Beyond T2 with three-electron density matrices: singlet AlB at 2.5 Å, (6e, 8o)

The bond is stretched from 2.08 to 2.5 Å. H is the Coulomb Hamiltonian of 6 electrons in the 8 natural orbitals of a ¹A₁ CASSCF/cc-pVTZ solution, with 6 inner orbitals (4 a₁, 1 b₁, 1 b₂) kept full. This finite model is defined by its integrals in double precision, and its lower bounds say nothing about the continuum.

Orbitals (C2v labels; main atomic weights):
1 (a₁): σ; B 2p 33%, Al 3s 23%, B 2s 22%
2 (a₁): σ*; Al 3s 55%, B 2s 27%
3 (a₁): nonbonding σ; B 2s 42%, B 2p 32%
4 (b₁), 5 (b₂): π; B 2p 73%, Al 3p 19%
6 (b₁), 7 (b₂): π*; Al 3p 69%, B 2p 22%
8 (a₁): σ*; Al 3p 46%, B 2p 31%

The determinant Φ with occupations |22200000⟩ lies at −266.4160 hartree. E is H's lowest singlet eigenvalue, in millihartree (mEh) from there, and −E will be called the correlation energy. How much of the gap that the two-electron conditions leave do the four three-electron conditions close, and which of them matter?

Energy bounds are rounded outwards (lower ones down, upper ones up). The gaps and percentages that follow come from the printed numbers, except the last sentence's shares, which are rounded to add up to 100%.

⟨H⟩ is linear in the one- and two-electron density matrices (the moments), so its minimum under conditions that every state obeys is a lower bound, here certified in interval arithmetic. The minimizing moments are called the optimum. With annihilators a, occupations n = a†a and their total N, ⟨B†B⟩ ≥ 0 for any linear combination B of monomials aa (D), a†a† (Q) or a†a (G). For aaa (T1) or a†aa (T2), the three-electron terms cancel in ⟨B†B + BB†⟩ ≥ 0. The moments are spin-invariant, and obey the sum rules ⟨X(N − 6)⟩ = ⟨XS_z⟩ = 0 for X = 1 or a†a.

Full CI (328 ¹A₁ functions) gives a state Ψ with the leading weights |22200000⟩ 0.844, |21101010⟩ 0.017, |21110100⟩ 0.017, |22020000⟩ 0.017, |22002000⟩ 0.017, |20200200⟩ 0.011. Ψ proves E ≤ −87.9358 and is numerically exact, so a lower bound's gap to that is its own slack. With two-electron moments alone:
conditions | E ≥ | gap | gap over −E | seconds
DQG | −96.28 | 8.3442 | 9.5% | 0.2
DQG+T1 | −93.49 | 5.5542 | 6.3% | 0.3
DQG+T1+T2 | −88.0591 | 0.1233 | 0.14% | 2.5

T1 and T2 each ask only that a sum of two squares be positive. With three-electron moments as further unknowns, each square can be held positive alone: ⟨B†B⟩ ≥ 0 for B of type aaa (D3) and a†a†a† (Q3), which add up to T1, and a†aa (E3) and a†a†a (F3), which add up to T2. The sum rules, now also with X = a†a†aa, tie the 20 electron triples to the 15 pairs. The unknowns grow from 352 to 4,488, and the new conditions are matrices of these sizes, by spatial symmetry.
operators | a₁ | a₂ | b₁ | b₂
D3, Q3, spin 1/2 | 52 | 32 | 42 | 42
D3, Q3, spin 3/2 | 12 | 16 | 14 | 14
E3, F3, spin 1/2 | 160 | 96 | 128 | 128
E3, F3, spin 3/2 | 64 | 48 | 56 | 56

Each line below adds some of them to DQG+T1+T2. An eigenvalue is the least value of a condition's mean square over B with coefficients of norm 1, and the last column has those below −10⁻⁵ of the conditions left out, at the optimum found. That optimum is uncertified. Its three-electron moments do not enter ⟨H⟩ and need not be unique, so one violated inequality can sometimes be mended at no cost, even where the whole condition cannot.
added | E ≥ | gap over −E | share of the DQG+T1+T2 gap closed | seconds | eigenvalues
D3 and Q3 | −88.0588 | 0.14% | 0.2% | 77 | E3 −0.0041, F3 −0.0048
E3 | −87.9752 | 0.045% | 68% | 72 | D3 −0.00003, Q3 −0.00029, F3 −0.00052
F3 | −88.0396 | 0.12% | 16% | 70 | D3 −0.0066, E3 −0.011
E3 and F3 | −87.9502 | 0.016% | 88% | 82 | D3 −0.00002
all four | −87.9487 | 0.015% | 90% | 86 | –

With D3 and Q3, the optimum violates F3, for example on orbitals 2, 8 [σ*]. For B = a†₂↑a†₈↑a₈↓, B†B = (1−n₂↑)(1−n₈↑)n₈↓ = n₈↓ − n₂↑n₈↓ − n₈↑n₈↓ + n₂↑n₈↑n₈↓ has the rounded mean 0.0000 in Ψ, but −0.0004 in that optimum. T2 lets this pass, because the optimum's ⟨BB†⟩ is about 0.00052, which makes up for it. Imposing this inequality alone gains next to nothing.

With F3, the optimum violates E3, for example on orbitals 4, 5 [π] and 6, 7 [π*]. Take B₁ = a†₅↓a₇↑a₆↓ and B₂ = a†₇↓a₅↑a₄↓.
rounded mean of | Ψ | optimum
B₁†B₁ = (1−n₅↓)n₆↓n₇↑ = n₆↓n₇↑ − n₅↓n₆↓n₇↑ | 0.0002 | 0.0010
B₂†B₂ = n₄↓n₅↑(1−n₇↓) | 0.0004 | −0.0003
B₁†B₂ = a†₆↓a†₇↑a₅↓a†₇↓a₅↑a₄↓ = −a†₆↓a†₇↑a†₇↓a₅↓a₅↑a₄↓ | 0.0000 | −0.0029
The last column's −0.0003 for B₂ is already impossible, and the cross term makes it worse. For B = B₁ + B₂, ⟨B†B⟩ = 0.0010 − 0.0003 − 2×0.0029 = −0.0051, against 0.0006 in Ψ. T2 lets this pass, because the optimum's ⟨BB†⟩ is about 0.052, which makes up for it. Imposing this 2×2 block alone gains next to nothing.

The optima can be compared with Ψ. In this selection, n with no arrow counts both spins, and S is an orbital's spin.
rounded mean of | Ψ | all four | DQG+T1+T2 | DQG
n₁ | 1.966 | 1.966 | 1.966 | 1.943
n₂ | 1.865 | 1.865 | 1.865 | 1.852
n₃ | 1.841 | 1.841 | 1.839 | 1.784
n₄, n₅ | 0.079 | 0.079 | 0.080 | 0.117
n₆, n₇ | 0.065 | 0.065 | 0.065 | 0.068
n₈ | 0.039 | 0.039 | 0.039 | 0.050
a†₄↑a†₄↓a₃↓a₃↑ | −0.129 | −0.129 | −0.131 | −0.167
a†₈↑a†₈↓a₁↓a₁↑ | −0.107 | −0.107 | −0.107 | −0.129
a†₆↑a†₆↓a₂↓a₂↑ | −0.107 | −0.107 | −0.107 | −0.125
S₂·S₃ | −0.038 | −0.038 | −0.038 | −0.030
S₄·S₆ | −0.017 | −0.017 | −0.017 | −0.017

So −87.9487 ≤ E ≤ −87.9358. The three-electron conditions divide the gap by about 0.1233/0.0129 = 9.6, for 34 times the run time. What is left is the sum of the certificate's squares in Ψ. In the one found, before rounding, E3 holds 52%, F3 holds 43% and D3 holds 5%.